A one-dimensional cluster A₅B with contact forces

The real line holds five bosons A of mass 1 and a fixed centre B. H = Σpᵢ²/2mᵢ + Σgᵢⱼδ(xᵢ − xⱼ) over 15 pairs (ħ = 1), where g(AA) = −1 and g(AB) = −2. Is A₅B stable, and where is the bottom E of its spectrum?

Decimal bounds, including those on the margin of stability, are rounded outwards (lower ones down, upper ones up). Percentages come from the printed bounds.

A pair of reduced mass μ has the cusp exp(−κ|x|), with κ = −μg: κ(AA) = 1 × 1/2 = 1/2 and κ(AB) = 2 × 1 = 2. So A₂ is bound at −½ × 1/2 × 1 = −1/4 and AB is bound at −½ × 2 × 2 = −2.

Share each particle's kinetic energy equally among its attractive pairs (five for A), which then have reduced masses μ(AA) = 5/2 and μ(AB) = 5. That gives E ≥ −Σμg²/2 = −125/2 = −62.5000.

Barta: E is at least the least Hψ/ψ of any positive ψ. The product ψ of the 15 cusps cancels every δ, and decays in each gap at the rate a = Σκ of the pairs spanning it. With vᵢ = −∂ᵢ ln ψ/mᵢ, the three orderings up to reflection have
ordering | a | v | Hψ/ψ = −Σ½mv² | probability
AAAAAB | 4, 7, 9, 10, 10 | −4, −3, −2, −1, 0, 0 | −8 − 9/2 − 2 − 1/2 = −15 | 14/99
AAAABA | 4, 7, 9, 10, 4 | −4, −3, −2, −1, 0, 4 | −8 − 9/2 − 2 − 1/2 − 8 = −23 | 35/99
AAABAA | 4, 7, 9, 7, 4 | −4, −3, −2, 0, 3, 4 | −8 − 9/2 − 2 − 9/2 − 8 = −27 | 50/99
The least value, in AAABAA, proves E ≥ −27. The probabilities go as 1/Πa, and averaging gives E ≤ −215/9 ≤ −23.8888.

The v need not be a gradient. Squaring ∂ᵢ + mᵢvᵢ proves E ≥ −max Σ½mv² whenever the separation speeds of two neighbours, before and after their exchange, add up to at least −2g: 2 for AA and 4 for AB. The centre B keeps v = 0. The optimum rounds to this, with v reversed and negated in mirror images.
ordering | v | Σ½mv²
AAAAAB | −4.79, −3.79, −2.79, −1.79, −0.79, 0 | 24.46025
AAAABA | −4.39, −3.39, −2.39, −1.39, 0, 3.21 | 24.35625
AAABAA | −4, −3, −2, 0, 2.61, 3.61 | 24.4221
In AAABAA, for instance, AA has 2 × 1 = 2, AB has 2 + 2 = 4 with AABAAA and BA has 2.61 + 1.39 = 4 with AAAABA. Hence E ≥ −24.46025.

For an upper bound, let the rate in a gap depend freely on the two groups that it separates: a = 3.9 for A–A₄B, 11.5 for B–A₅, 6.9 for A₂–A₃B, 10.6 for AB–A₄ and 9.1 for A₃–A₂B.
ordering | probability | v | Σ½mv² | contacts Σga
AAAAAB | 0.1179 | −3.9, −3, −2.2, −1.5, −0.9, 0 | 16.06 | −3.9 − 6.9 − 9.1 − 10.6 − 23 = −53.5
AAAABA | 0.3478 | −3.9, −3, −2.2, −1.5, 0, 3.9 | 23.26 | −3.9 − 6.9 − 9.1 − 21.2 − 7.8 = −48.9
AAABAA | 0.5343 | −3.9, −3, −2.2, 0, 3, 3.9 | 26.63 | −3.9 − 6.9 − 18.2 − 13.8 − 3.9 = −46.7
The unrounded entries give E ≤ −24.0581, and sums of 3, 8 and 24 such functions, which lack in–out correlation between identical particles, give −24.0735, −24.0924 and −24.1001 (1.1 s).

Against E ≤ −24.1001, relative gaps are 159% for shared kinetic energy, 12% for Barta and 1.3% for the unrounded v, whose bound is −24.4037 (10 ms). Uncertified, the optimum's multipliers (and the trial state) give probability 0.602 (0.543) to AAABAA, 0.323 (0.345) to AAAABA and 0.075 (0.112) to AAAAAB, while ⟨δ⟩ is 1.88 (1.83) for AA and 3.00 (2.98) for AB.

The same bound on the fragments gives thresholds of at least −16.1379 for A + A₄B, at least −10.0668 for A₂ + A₃B, at least −6.1883 for A₃ + A₂B, −5 for B + A₅ and −9/2 for AB + A₄. So A₅B is stable, by at least 7.9622, or about 33% of |E|.